Masses 1, 4 and 10 with charges 1, 2 and 2 in a 2D trap, at coupling 0.2

In the 2D continuum (ħ = 1), with no exchange symmetry imposed,
H = p₁²/2 + p₂²/8 + p₃²/20 + r₁²/2 + r₂² + r₃² + 0.4/r₁₂ + 0.4/r₁₃ + 0.8/r₂₃.
Bound the lowest energy E.

Final and intermediate bounds are rounded outwards (lower ones down, upper ones up), with their coefficients rounded in the safe direction. Gaps come from the printed bounds.

1. No repulsion. Dropping the positive repulsion leaves independent oscillators, so E ≥ (1 + √2/2 + √5/5) ≥ 2.154.

2. Tangents. By convexity in r², g/r ≥ 3g/(2d) − gr²/(2d³):
d = 1.4: 0.4/r₁₂ ≥ 0.4285 − 0.146r₁₂²/2
d = 1.3: 0.4/r₁₃ ≥ 0.4615 − 0.183r₁₃²/2
d = 1.1: 0.8/r₂₃ ≥ 1.0909 − 0.602r₂₃²/2
The potential is then at least 1.9809 + Σ Kᵢⱼrᵢ·rⱼ/2, with K = [0.671, 0.146, 0.183; 0.146, 1.252, 0.602; 0.183, 0.602, 1.215].

3. A sum of squares. For symmetric B and the mass matrix M, Σ ‖(∇ⱼ + (Br)ⱼ)ψ‖²/(2mⱼ) ≥ 0 says that the kinetic energy plus r·BM⁻¹Br/2 is at least Σ Bᵢᵢ/mᵢ. B = [0.81, 0.1, 0.15; 0.1, 2.18, 0.67; 0.15, 0.67, 3.27] leaves
K − BM⁻¹B = [0.01015, 0.00045, −0.0043; 0.00045, 0.00901, 0.00276; −0.0043, 0.00276, 0.010985],
which is diagonally dominant, hence nonnegative. Dropping it, E ≥ 1.9809 + (0.81 + 2.18/4 + 3.27/10) ≥ 3.662.

4. A Gaussian trial state. In exp(−r·Cr/20), ⟨pᵢ²⟩ = Cᵢᵢ/10, and each Cartesian component has the covariance 5C⁻¹. A component of rᵢⱼ has the variance σ² = 5(C⁻¹ᵢᵢ + C⁻¹ⱼⱼ − 2C⁻¹ᵢⱼ), and ⟨1/rᵢⱼ⟩ = √(π/2)/σ. Take C = [7, 2, 2; 2, 19, 10; 2, 10, 27], whose leading minors are 7, 129, 2787, with C⁻¹ = [413, −34, −18; −34, 185, −66; −18, −66, 129]/2787.
Kinetic energy: 0.05(7 + 19/4 + 27/10) = 0.7225
Trap: 5(413 + 2·185 + 2·129)/2787 ≤ 1.8676
Repulsion: √(278.7π)·(0.4/√666 + 0.4/√578 + 0.8/√446) ≤ 2.0719
So E ≤ 0.7225 + 1.8676 + 2.0719 = 4.662.

Result: 3.662 ≤ E ≤ 4.662. The gap is 39.9% of the trial energy's rise above step 1, 2.508.

Second case. With no exchange symmetry imposed,
H = p₁²/2 + p₂²/8 + p₃²/20 + r₁²/2 + r₂² + r₃² + 1/r₁₂ + 1/r₁₃ + 2/r₂₃.

1. No repulsion. As in the last case.

2. Tangents. By convexity in r², g/r ≥ 3g/(2d) − gr²/(2d³):
d = 1.6: 1/r₁₂ ≥ 0.9375 − 0.245r₁₂²/2
d = 1.5: 1/r₁₃ ≥ 1 − 0.297r₁₃²/2
d = 1.4: 2/r₂₃ ≥ 2.1428 − 0.729r₂₃²/2
The potential is then at least 4.0803 + Σ Kᵢⱼrᵢ·rⱼ/2, with K = [0.458, 0.245, 0.297; 0.245, 1.026, 0.729; 0.297, 0.729, 0.974].

3. A sum of squares. B = [0.65, 0.19, 0.28; 0.19, 1.89, 0.92; 0.28, 0.92, 2.59] leaves
K − BM⁻¹B = [0.018635, 0.005965, −0.00122; 0.005965, 0.012235, 0.00282; −0.00122, 0.00282, 0.01319],
which is diagonally dominant, hence nonnegative. Dropping it, E ≥ 4.0803 + (0.65 + 1.89/4 + 2.59/10) ≥ 5.461.

4. A Gaussian trial state. Take C = [6, 3, 3; 3, 17, 11; 3, 11, 21], whose leading minors are 6, 93, 1272, with C⁻¹ = [236, −30, −18; −30, 117, −57; −18, −57, 93]/1272.
Kinetic energy: 0.05(6 + 17/4 + 21/10) = 0.6175
Trap: 5(236 + 2·117 + 2·93)/1272 ≤ 2.5787
Repulsion: √(127.2π)·(1/√413 + 1/√365 + 2/√324) ≤ 4.2512
So E ≤ 0.6175 + 2.5787 + 4.2512 ≤ 7.448.

Result: 5.461 ≤ E ≤ 7.448. The gap is 37.5% of the trial energy's rise above step 1, 5.294.